Ising model on the triangular lattice, with J₁, J₂, J₅ and h

The infinite triangular lattice consists of the integer points (x, y), with metric R² = x² + xy + y². Each site has a spin σ = ±1, and H = Σ J σᵢσⱼ − Σ h σᵢ, counting each pair once, with couplings labelled by symmetry class.

class | R² | example | pairs per site
1 | 1 | (0,0) to (1,0) | 3
2 | 3 | (0,0) to (1,1) | 3
5 | 9 | (0,0) to (3,0) | 3

Bound the ground-state energy per site, E₀, for (J₁, J₂, J₅, h) = (6, 1, 2, 14), (3, −1, 1, 6), (4, 1, −1, 19) and (3, 1, −1, 21).

With spatial averages M = ⟨σ⟩ and C = ⟨σᵢσⱼ⟩, the energy per site is E = 3J₁C₁ + 3J₂C₂ + 3J₅C₅ − hM. An inequality that holds in every state of a small cluster can be averaged over all the cluster's symmetry images. That makes it a linear constraint on these moments in any configuration, periodic or not. Below, a, b, c, … are the values on a cluster's sites, in order, and brackets give the classes of their pairs. Each step adds a constraint that the last optimum violates, and minimizes E again. The steps were picked from a wider search, with the final certificate known.

For (6, 1, 2, 14), E = −14M + 18C₁ + 3C₂ + 6C₅. Term by term, E ≥ −41 at the moments (M, C₁, C₂, C₅) = (1, −1, −1, −1).
On the pair a (0,0), b (1,0) [in class 1], L₁ = ⟨(1−a)(1−b)⟩ = 1 − 2M + C₁ ≥ 0. It was −2 at the last optimum; now linear programming gives E ≥ −27 at (0, −1, −1, −1).
On the equilateral triangle a (0,0), b (1,0), c (0,1) [all pairs in class 1], ⟨(a+b+c)²⟩ = 3 + 6C₁ ≥ 1, as the sum is odd, so L₂ = 1 + 3C₁ ≥ 0. It was −2; now E ≥ −59/3 at (1/3, −1/3, −1, −1).
On (0,0), (3,0), (0,3) [all pairs in class 5], (a+b+c)² ≥ 1 gives L₃ = 1 + 3C₅ ≥ 0. It was −2; now E ≥ −47/3 at (1/3, −1/3, −1, −1/3).
On (2,0), (0,1), (1,2) [all pairs in class 2], (a+b+c)² ≥ 1 gives L₄ = 1 + 3C₂ ≥ 0. It was −2; now E ≥ −41/3 at (1/3, −1/3, −1/3, −1/3).
On the rhombus a (0,0), b (1,0), c (0,1), d (1,1) [ab, ac, bc, bd, cd in class 1; ad in 2], ⟨(a+b+c+d−1)²⟩ = 5 − 8M + 10C₁ + 2C₂ ≥ 1, so L₅ = 2 − 4M + 5C₁ + C₂ ≥ 0. It was −4/3; now E ≥ −29/3 at (1/3, −1/3, 1, −1/3).
On the centred triangle a (0,0), b (3,0), c (1,1), d (0,3) [ac, bc, cd in 2; ab, ad, bd in 5], ⟨(a+b−c+d−1)²⟩ = 5 − 4M − 6C₂ + 6C₅ ≥ 1, so L₆ = 2 − 2M − 3C₂ + 3C₅ ≥ 0. It was −8/3; now E ≥ −65/7 at (1/7, −1/3, 5/21, −1/3).
The certificate is E + 65/7 = (2/7)L₂ + (13/7)L₃ + (24/7)L₅ + (1/7)L₆, in which no term is negative. From above, a search of periodic cells suggests σ = −1 only where x − y ≡ 0, 2, 4 mod 7 (7-site cell). Per cell 14 of 21, 8 of 21 and 14 of 21 pairs are antiparallel, which matches the optimum, so E₀ = −65/7.
Relative to the ordering energy (a uniformly random configuration’s energy minus this one’s), 65/7, the gap went 342%, 191%, 112%, 69%, 47%, 4.1%, 0, and dropping one constraint reopens it to 6.2% (L₂), 40% (L₃), 47% (L₅) or 4.1% (L₆). The simpler choice of σ = −1 only where y ≡ 0 mod 2 (2-site cell) has moments (0, −1/3, −1/3, −1/3), so the certificate's nonzero term is L₆ = 2, and it lies (1/7)·2 = 2/7 above the lower bound.

For (3, −1, 1, 6), E = −6M + 9C₁ − 3C₂ + 3C₅. With L₁ to L₆, E ≥ −19/3 at (1/3, −1/3, 1, 5/9).
On (0,0), (3,0), (1,1) [ac, bc in 2; ab in 5], (a+b−c)² ≥ 1 gives L₇ = 1 − 2C₂ + C₅ ≥ 0. It was −4/9; now E ≥ −29/5 at (1/5, −1/3, 7/15, −1/15).
The certificate is E + 29/5 = L₂ + (6/5)L₅ + (3/5)L₆ + (6/5)L₇. Take σ = −1 only where x − y ≡ 0, 2 mod 5 (5-site cell). Per cell 10 of 15, 4 of 15 and 8 of 15 pairs are antiparallel, which matches the optimum, so E₀ = −29/5.
Relative to the ordering energy, 29/5, the gap went 9.2%, 0, and dropping one constraint reopens it to 21% (L₂), 9.2% (L₅), 3.4% (L₆) or 9.2% (L₇). For general couplings the multipliers are (2J₁ + 2J₂ + 4J₅ − h)/2 on L₂, (3h − 6J₂ − 12J₅)/10 on L₅, (12J₂ + 24J₅ − h)/10 on L₆ and (3h − 36J₂ − 42J₅)/10 on L₇. Varying h alone, the proof holds for 2 ≤ h ≤ 8. Below 2 the structure is beaten by σ = −1 only where x − y ≡ 0, 1 mod 4 (4-site cell), with moments (0, −1/3, 1/3, −1/3).

For (4, 1, −1, 19), E = −19M + 12C₁ + 3C₂ − 3C₅. With L₁ to L₇, E ≥ −119/9 at (5/9, 1/9, −1/3, 1).
On (0,0), (1,1) [in class 2], L₈ = ⟨(1−a)(1−b)⟩ = 1 − 2M + C₂ ≥ 0. It was −4/9; now E ≥ −25/2 at (1/2, 0, 0, 1).
On a (0,0), b (1,0), c (2,0), d (3,0), e (0,1), f (1,1), g (2,1), add these lines, whose means follow the arrows:
  −3(a + d) − 6(b + c + e + f + g) → −36M
  3(ab + cd) + 2(ae + bc + be + bf + cf + cg + dg + ef + fg) → 24C₁
  2(bg + ce) + af + df → 6C₂
  −4ad → −4C₅
  2eg − (ac + bd) → 0, in a further class 3, with R² = 4
Over 2⁷ states the least sum is −18, so L₉ = 9 − 18M + 12C₁ + 3C₂ − 2C₅ ≥ 0. It was −2; now E ≥ −32/3 at (2/3, 1/3, 1/3, 1).
On a (0,0), b (1,0), c (2,0), d (−1,1), e (0,1), f (1,1), g (2,1), k (0,2), add:
  −4(d + g) − 8(a + b + c + e + f + k) → −56M
  5(de + fg) + 2(ab + ad + ae + bc + be + bf + cf + cg + ef + ek + fk) → 32C₁
  2(af + bk + ce) + bd + bg + dk + gk → 10C₂
  −8dg → −8C₅
  2(ac + ak + ck) − 3(df + eg) → 0, in class 3
Over 2⁸ states the least sum is −30, so L₁₀ = 15 − 28M + 16C₁ + 5C₂ − 4C₅ ≥ 0. It was −2/3; now E ≥ −95/9 at (5/9, 1/9, 5/9, 1).
The certificate is E + 95/9 = (2/3)L₁ + (13/18)L₉ + (1/6)L₁₀ + (8/9)(1 − C₅). Take σ = −1 only at (0,0), (1,1), with periods (3,0), (0,3) (9-site 3×3 cell). Per cell 12 of 27, 6 of 27 and 0 of 27 pairs are antiparallel, which matches the optimum, so E₀ = −95/9.
Relative to the ordering energy, 95/9, the gap went 25%, 18%, 1.1%, 0, and dropping one constraint reopens it to 1.1% (L₁), 4.2% (L₉) or 1.1% (L₁₀). As C₂ = 5/9 − (8/3)L₁ − (2/9)L₉ + (1/3)L₁₀ − (8/9)(1 − C₅), any configuration within ε of E₀ has 5/9 − 4ε ≤ C₂ ≤ 5/9 + 2ε.

For (3, 1, −1, 21), E = −21M + 9C₁ + 3C₂ − 3C₅. With L₁ to L₁₀, E ≥ −90/7 at (5/7, 3/7, 3/7, 1).
On a cluster of 10 sites, optimized weights (not listed), checked on all 2¹⁰ states, give L₁₁ = 30 − 54M + 27C₁ + 9C₂ − 8C₅ ≥ 0. It was −8/7; now E ≥ −38/3 at (7/9, 5/9, 5/9, 1).
The certificate is E + 38/3 = (9/2)L₁ + (3/2)L₈ + (1/6)L₁₁ + (5/3)(1 − C₅). Take σ = −1 only at (0,0), with periods (3,0), (0,3) (9-site 3×3 cell). Per cell 6 of 27, 6 of 27 and 0 of 27 pairs are antiparallel, which matches the optimum, so E₀ = −38/3.
Relative to the ordering energy, 38/3, the gap went 1.5%, 0, and dropping one constraint reopens it to 5.3% (L₁), 5.3% (L₈) or 1.5% (L₁₁). As C₁ = 5/9 − 2L₁ − L₈ + (1/9)L₁₁ − (8/9)(1 − C₅), any configuration within ε of E₀ has 5/9 − (2/3)ε ≤ C₁ ≤ 5/9 + (2/3)ε.

The searches whose results were kept took 1 s.